One electron in B₂He₂¹³⁺, with neighbouring nuclei 0.5 bohr apart

Nuclei of charges 5, 2, 5 and 2 are fixed in order round a square of side 0.5 bohr. In atomic units and in the continuum, an electron has h = −∇²/2 − Σ Zₖ/rₖ. Bound its lowest level E.

Final and intermediate bounds are rounded outwards (lower ones down, upper ones up), with their coefficients and those of P rounded in the safe direction and distances between nuclei down. Gaps come from the printed bounds.

1. The united atom. With kinetic shares 5/14, 1/7, 5/14, 1/7, h is an average of atoms of charge 14, so E ≥ −14²/2 = −98.

2. One function on each nucleus. With K = (κ² − ∇²)/2, each 1/rₖ is K/κ on e^(−κrₖ) and at most K/(2κ) on its K-orthogonal complement (Coulomb Sturmians). In K's inner product their normalized overlap is S = (1 + κd)e^(−κd) at distance d. So h's nth level is at least −κ²/2 if Σ Zₖ + λₙ ≤ 2κ, where λₙ is the nth largest eigenvalue of SₖₗZₗ.
At κ = 9.55, S is at most 0.0488 (d = 0.5) and 0.0091 (d = 0.5√2), and λ₁ is at most the largest row sum with the weights 1, 0.16, 1, 0.16:
nuclei 1 and 3: 5 + 0.64·0.0488 + 5·0.0091 ≤ 5.077
nuclei 2 and 4: 2 + (10·0.0488 + 0.32·0.0091)/0.16 ≤ 5.069
As 14 + 5.077 ≤ 2·9.55, E ≥ −9.55²/2 ≥ −45.61.

3. Sharing between pairs of nuclei. Take a charge 5 from each end of 1–3 and a charge 2 from each end of 2–4, and share the kinetic energy in proportion to charge. That makes h an average of diatomics h′ with charges 7 and 7. Rounding a length down only lowers the lowest level of h′ (Lieb and Simon). Let R be a diatomic's length, and r₁ and r₂ the distances to its ends. Put ξ = (r₁ + r₂)/R, η = (r₂ − r₁)/R, x = η² and ψ = (ξ + c)^σ·e^(−pξ)P(x), with σ = 14R/(2p) − 1. Then h′ψ/ψ + 2p²/R² = (GP/P − f)/(2r₁r₂), where y = 1/(ξ + c),
f = σ[2pc + σ + 1 − 2(p(c² − 1) + cσ)y + (σ − 1)(c² − 1)y²] and GP = (1 − x)(p²P − 2P′ − 4xP″) + 4xP′.
By Barta's inequality, P > 0 and GP ≥ P·max f prove that h′ is at least −2p²/R². P comes from the power series, and a polynomial is nonnegative on [0, 1] if its coefficients' running sums are.
R = 0.707, p = 3: σ = 9.898/6 − 1 ≈ 0.64967, and c = 0.9 gives f ≤ 4.580 − 0.019y + 0.044y² ≤ 4.583 for 0 < y ≤ 1/1.9. P = 1 + 2.2x + 1.16x² + 0.28x³ has GP − 4.583P = 0.017 − 0.0026x + 0.12372x² + 2.55676x³ − 2.52x⁴, with running sums 0.017, 0.0144, 0.13812, 2.69488, 0.17488. So h′ ≥ −2·3²/0.707² ≥ −36.02.
R = 0.707, p = 3: σ = 9.898/6 − 1 ≈ 0.64967, and c = 0.9 gives f ≤ 4.580 − 0.019y + 0.044y² ≤ 4.583 for 0 < y ≤ 1/1.9. P = 1 + 2.2x + 1.16x² + 0.28x³ has GP − 4.583P = 0.017 − 0.0026x + 0.12372x² + 2.55676x³ − 2.52x⁴, with running sums 0.017, 0.0144, 0.13812, 2.69488, 0.17488. So h′ ≥ −2·3²/0.707² ≥ −36.02.
Hence E ≥ −(5/7)·36.02 − (2/7)·36.02 = −36.02.

4. A ball around each nucleus. For any vector field F, −∇² ≥ div F − F². Take F outward, of size Z(1 − x²) with x = r/a, in disjoint balls of radius a, and zero outside. In a ball that leaves the potential −W, with W ≤ Z²(1 − x²)²/2 + 2Zx/a + Σ Zₖ/(dₖ − ax), summed over the other nuclei at distances dₖ. That sum is convex, so it lies below its chord. The resulting quartic is convex for x ≥ 0.6, and below that x² − x⁴/2 ≥ 0.82x². Outside the balls the attraction is harmonic, so it peaks on a surface, where it's below W. Hence E ≥ −max W.
Nuclei 1 and 3, a = 0.3: the chord runs from 4/0.5 + 5/0.7071 ≤ 15.08 to 4/0.2 + 5/0.4071 ≤ 32.29, so
W ≤ 27.58 + 50.55x − 25x² + 25x⁴/2 ≤ max(27.58 + 0.6·50.55 − 0.36·20.5, 65.63) = 65.63.
Nuclei 2 and 4, a = 0.2: the chord runs from 10/0.5 + 2/0.7071 ≤ 22.83 to 10/0.3 + 2/0.5071 ≤ 37.28, so
W ≤ 24.83 + 34.45x − 4x² + 2x⁴ ≤ max(24.83 + 0.6·34.45 − 0.36·3.28, 57.28) = 57.28.
So E ≥ −65.63.

5. A trial state. Put e^(−s) at nucleus 1, with s = 5.2r. Its kinetic energy is (1/2)·5.2², and its potential is 5.2·v(s), with v = 1/s − (1/s + 1)e^(−2s).
Charge 5 at the centre: v = 1.
Charge 4 at distance 0.5: s = 2.6 and v ≥ 0.37697.
Charge 5 at distance 0.5√2: s ≤ 3.6770 and v ≥ 0.27114.
So E ≤ (1/2)·5.2² − 5.2·(5 + 4·0.37697 + 5·0.27114) ≤ −27.37.

Result: −36.02 ≤ E ≤ −27.37. Relative to the trial state's total binding, 27.37, the gaps are 258% (united atom), 66.6% (Sturmians), 31.6% (pairs of nuclei) and 140% (balls). A Gaussian basis gives −30.09 (uncertified), 5.93 above the lower bound and 2.72 below the upper. The nuclei repel by 40/0.5 + 29/(0.5√2) ≥ 121.01, so the total is at least 84.99, above the −25/2 of separated nuclei.

Second case. Nuclei of charges 5, 2, 5 and 2 are fixed in order round a square of side 1.2 bohr.

1. The united atom. As in the last case.

2. A ball around each nucleus.
Nuclei 1 and 3, a = 0.72: the chord runs from 4/1.2 + 5/1.697 ≤ 6.280 to 4/0.48 + 5/0.977 ≤ 13.46, so
W ≤ 18.78 + 21.07x − 25x² + 25x⁴/2 ≤ max(18.78 + 21.07²/(4·20.5), 27.35) = 27.35.
Nuclei 2 and 4, a = 0.48: the chord runs from 10/1.2 + 2/1.697 ≤ 9.512 to 10/0.72 + 2/1.217 ≤ 15.54, so
W ≤ 11.512 + 14.37x − 4x² + 2x⁴ ≤ max(11.512 + 0.6·14.37 − 0.36·3.28, 23.882) ≤ 23.89.
So E ≥ −27.35.

3. A trial state. Put e^(−s) at nucleus 1, with s = 5r. Its kinetic energy is (1/2)·5², and its potential is 5·v(s), with v = 1/s − (1/s + 1)e^(−2s).
Charge 5 at the centre: v = 1.
Charge 4 at distance 1.2: s = 6 and v ≥ 0.16665.
Charge 5 at distance 1.2√2: s ≤ 8.4853 and v ≥ 0.11785.
So E ≤ (1/2)·5² − 5·(5 + 4·0.16665 + 5·0.11785) ≤ −18.77.

Result: −27.35 ≤ E ≤ −18.77. Relative to the trial state's total binding, 18.77, the gaps are 422% (united atom) and 45.7% (balls). The nuclei repel by 40/1.2 + 29/(1.2√2) ≥ 50.42, so the total is at least 23.07, above the −25/2 of separated nuclei.

Third case. Nuclei of charges 5, 2, 5 and 2 are fixed in order round a square of side 1.65 bohr.

1. The united atom. As in the last case.

2. A ball around each nucleus.
Nuclei 1 and 3, a = 0.99: the chord runs from 4/1.65 + 5/2.333 ≤ 4.568 to 4/0.66 + 5/1.343 ≤ 9.784, so
W ≤ 17.068 + 15.32x − 25x² + 25x⁴/2 ≤ max(17.068 + 15.32²/(4·20.5), 19.888) ≤ 19.94.
Nuclei 2 and 4, a = 0.66: the chord runs from 10/1.65 + 2/2.333 ≤ 6.918 to 10/0.99 + 2/1.673 ≤ 11.30, so
W ≤ 8.918 + 10.45x − 4x² + 2x⁴ ≤ max(8.918 + 0.6·10.45 − 0.36·3.28, 17.368) ≤ 17.37.
So E ≥ −19.94.

3. A trial state. Put e^(−s) at nucleus 1, with s = 5r. Its kinetic energy is (1/2)·5², and its potential is 5·v(s), with v = 1/s − (1/s + 1)e^(−2s).
Charge 5 at the centre: v = 1.
Charge 4 at distance 1.65: s = 8.25 and v ≥ 0.12121.
Charge 5 at distance 1.65√2: s ≤ 11.668 and v ≥ 0.085704.
So E ≤ (1/2)·5² − 5·(5 + 4·0.12121 + 5·0.085704) ≤ −17.06.

Result: −19.94 ≤ E ≤ −17.06. Relative to the trial state's total binding, 17.06, the gaps are 474% (united atom) and 16.9% (balls). The nuclei repel by 40/1.65 + 29/(1.65√2) ≥ 36.67, so the total is at least 16.73, above the −25/2 of separated nuclei.